The saturation field of the Hubbard model on the cross-linked ladder

Spin-½ electrons move on an infinite one-dimensional lattice with sites A and B in each cell. Each cell's bonds, with the far end's cell offset in brackets, are of three types:
  α (legs): A–A(1), B–B(1), with t = 1
  β (rungs): A–B, with t = 0.5
  γ (diagonals): A–B(1), B–A(1), with t = −0.2
Each site has five bonds.

  H = −Σ_bonds t T_ij + Σ_sites U d_i,

with T_ij = Σ_σ (c†_iσ c_jσ + h.c.), n_i = n_i↑ + n_i↓ and d_i = n_i↑ n_i↓. Here U = 4. There is n = 1 electron per site. A field adds −ω times the total Sᶻ. What is the least ω = ω_c at which the state with all spins up is a ground state?

Bounds are rounded outwards (lower ones down, upper ones up), and Lanczos's values of Δ up. Percentages come from the printed bounds.

A lower bound on ω_c. The polarized state cannot hop, and is an eigenstate of H with energy 0 per site. If one flipped spin changes H by Δ, a dilute gas of them wins for ω < −Δ. Apply S⁻_A − S⁻_B, summed over the cells R with phase exp(ikR) at k = π. Lanczos's recursion from this state has the diagonal elements 0, 4, 4, 4, 4 and squared couplings 9, 64/9, 71/9, 396/71. Two vectors give Δ = 2 − √(4 + 9) ≤ −1.6055, and further ones −1.9114, −2.0048 and −2.0270.
A larger basis has every configuration, up to translation, that H reaches in a few steps from a flip within one site. With 100 of them, the lowest Δ is about −0.324 at k = 0, −0.460 at π/6, −0.813 at π/3, −1.254 at π/2, −1.659 at 2π/3, −1.936 at 5π/6 and −2.034 at π. At k = π the proved bounds are:
steps | configurations | ω_c is at least
1 | 12 | 1.7827
2 | 20 | 1.9839
3 | 28 | 2.0226
4 | 36 | 2.0313
6 | 52 | 2.0339
9 | 76 | 2.0341
Going on to 100 configurations adds nothing at this precision.
The flip can also fall apart. A hole at k = π changes H by at most −2.9000, and a distant down electron at k = 0 by at most 1.9000, so ω_c ≥ 1, which is no better.

An upper bound. Spread the terms of one cell of H − ωSᶻ − μ Σ n_i over equivalent places in a cluster operator h, or in several (I, II, …). The whole is then a positive sum of symmetric copies of these, so if all spins up is lowest in each, it is an exact ground state. The table has the least ω for which this was proved, with each type of term's total shared equally and with the shares optimized. In equal sharing, each of several clusters counts once for every symmetric copy that it has per cell. All sites are equivalent. Sites are named by position, so B1 is site B of cell 1.
row | sites | bonds | equal weights | optimized | excess over 2.0341 | seconds
(a) | A0 A1; A0 B0; A0 B1 | 1α; 1β; 1γ | 8.199 | 4.136 | 103% | 0.1
(b) | A0 B0 A1 | 1α 1β 1γ | 4.491 | 2.929 | 44% | 0.1
(c) | A0 B0 A1 B1 | 2α 2β 2γ | 2.815 | 2.815 | 38% | <0.1
(d) | A0 B0 A1 B1 A2 | 3α 2β 3γ | 3.087 | 2.478 | 22% | 0.4
(e) | A0 B0 A1 B1 A2 B2 | 4α 3β 4γ | 2.754 | 2.389 | 17% | 0.7
(f) | A0 B0 A1 B1 A2 B2 A3 | 5α 3β 5γ | 2.816 | 2.276 | 12% | 4

Row (a), with sites numbered from 1 as listed, has bonds α 12 in I, β 12 in II and γ 12 in III. At ω = 4.14 and μ = 2.289, take
  h on I = −2 T_12 + 5.517(d_1 + d_2)/2 − 2.862(n_1 + n_2)/2 − 5.707(Sᶻ_1 + Sᶻ_2)/2.
  h on II = −0.5 T_12 + 1.379(d_1 + d_2)/2 − 0.87(n_1 + n_2)/2 − 1.428(Sᶻ_1 + Sᶻ_2)/2.
  h on III = 0.4 T_12 + 1.104(d_1 + d_2)/2 − 0.846(n_1 + n_2)/2 − 1.145(Sᶻ_1 + Sᶻ_2)/2.
All spins up has −5.7155, −1.584 and −1.4185. With Sᶻ lower by ½, 1, 3/2, … the lowest levels exceed that by about 0.75, 0.002, 3.61, 5.71 on I; 0.11, 0.001, 0.83, 1.43 on II; 0.02, 0.002, 0.59, 1.15 on III. So ω_c ≤ 4.14. The table's 4.136 has a separate certificate, not shown, with less rounded coefficients.

Row (b) has bonds α 13, β 12, γ 23. At ω = 2.93 and μ = 1.951, take
  h = −2 T_13 − 0.5 T_12 + 0.4 T_23 + 5.183 d_1 + 0.005 d_2 + 2.812 d_3 − 2.341 n_1 − 0.123 n_2 − 1.438 n_3 − 2.902 Sᶻ_1 − 0.421 Sᶻ_2 − 2.537 Sᶻ_3.
All spins up has −6.832. The levels exceed that by about 0.0007, 0.0005, 0.0007, 0.55, 4.12, 5.86. So ω_c ≤ 2.93. The table's 2.929 has a separate certificate.

Row (d) has bonds α 13 24 35, β 12 34, γ 14 23 45. At ω = 2.48 and μ = 2.108, take
  h = −1.099 T_13 − 0.026 T_24 − 0.875 T_35 − 0.164 T_12 − 0.336 T_34 + 0.162 T_14 + 0.14 T_23 + 0.098 T_45 + 1.854 d_1 − 0.049 d_2 + 4.972 d_3 + 0.354 d_4 + 0.869 d_5 − 0.974 n_1 − 0.012 n_2 − 2.503 n_3 − 0.314 n_4 − 0.413 n_5 − 1.291 Sᶻ_1 − 0.159 Sᶻ_2 − 2.321 Sᶻ_3 − 0.27 Sᶻ_4 − 0.919 Sᶻ_5.
All spins up has −6.696. The levels exceed that by about 0.0003, 0.0008, 0.009, 0.10, 0.24, 0.47, 1.20, 1.44, 4.04, 4.96. So ω_c ≤ 2.48. The table's 2.478 has a separate certificate.

Row (e) has bonds α 13 24 35 46, β 12 34 56, γ 14 23 36 45. At ω = 2.39 and μ = 2.323, take
  h = −2(T_13 + T_24 + T_35 + T_46)/4 − 0.07(T_12 + T_56)/2 − 0.43 T_34 + 0.4(T_14 + T_23 + T_36 + T_45)/4 + 2.046(d_1 + d_2 + d_5 + d_6)/4 + 5.954(d_3 + d_4)/2 − 1.337(n_1 + n_2 + n_5 + n_6)/4 − 3.309(n_3 + n_4)/2 − 2.164(Sᶻ_1 + Sᶻ_2 + Sᶻ_5 + Sᶻ_6)/4 − 2.616(Sᶻ_3 + Sᶻ_4)/2.
All spins up has −7.036. The levels exceed that by about 0.15, 0.0005, 0.04, 0.16, 0.44, 0.61, 0.90, 1.09, 2.05, 2.73, 4.19, 4.78. So ω_c ≤ 2.39. The table's 2.389 has a separate certificate.

Row (f) is best, and equal weights reach only 2.754. Result: 2.0341 ≤ ω_c ≤ 2.276. So no larger complex can lie more than 0.2419 per flip below the best of the trial states. The upper bound comes from row (f), by a separate certificate that is not shown.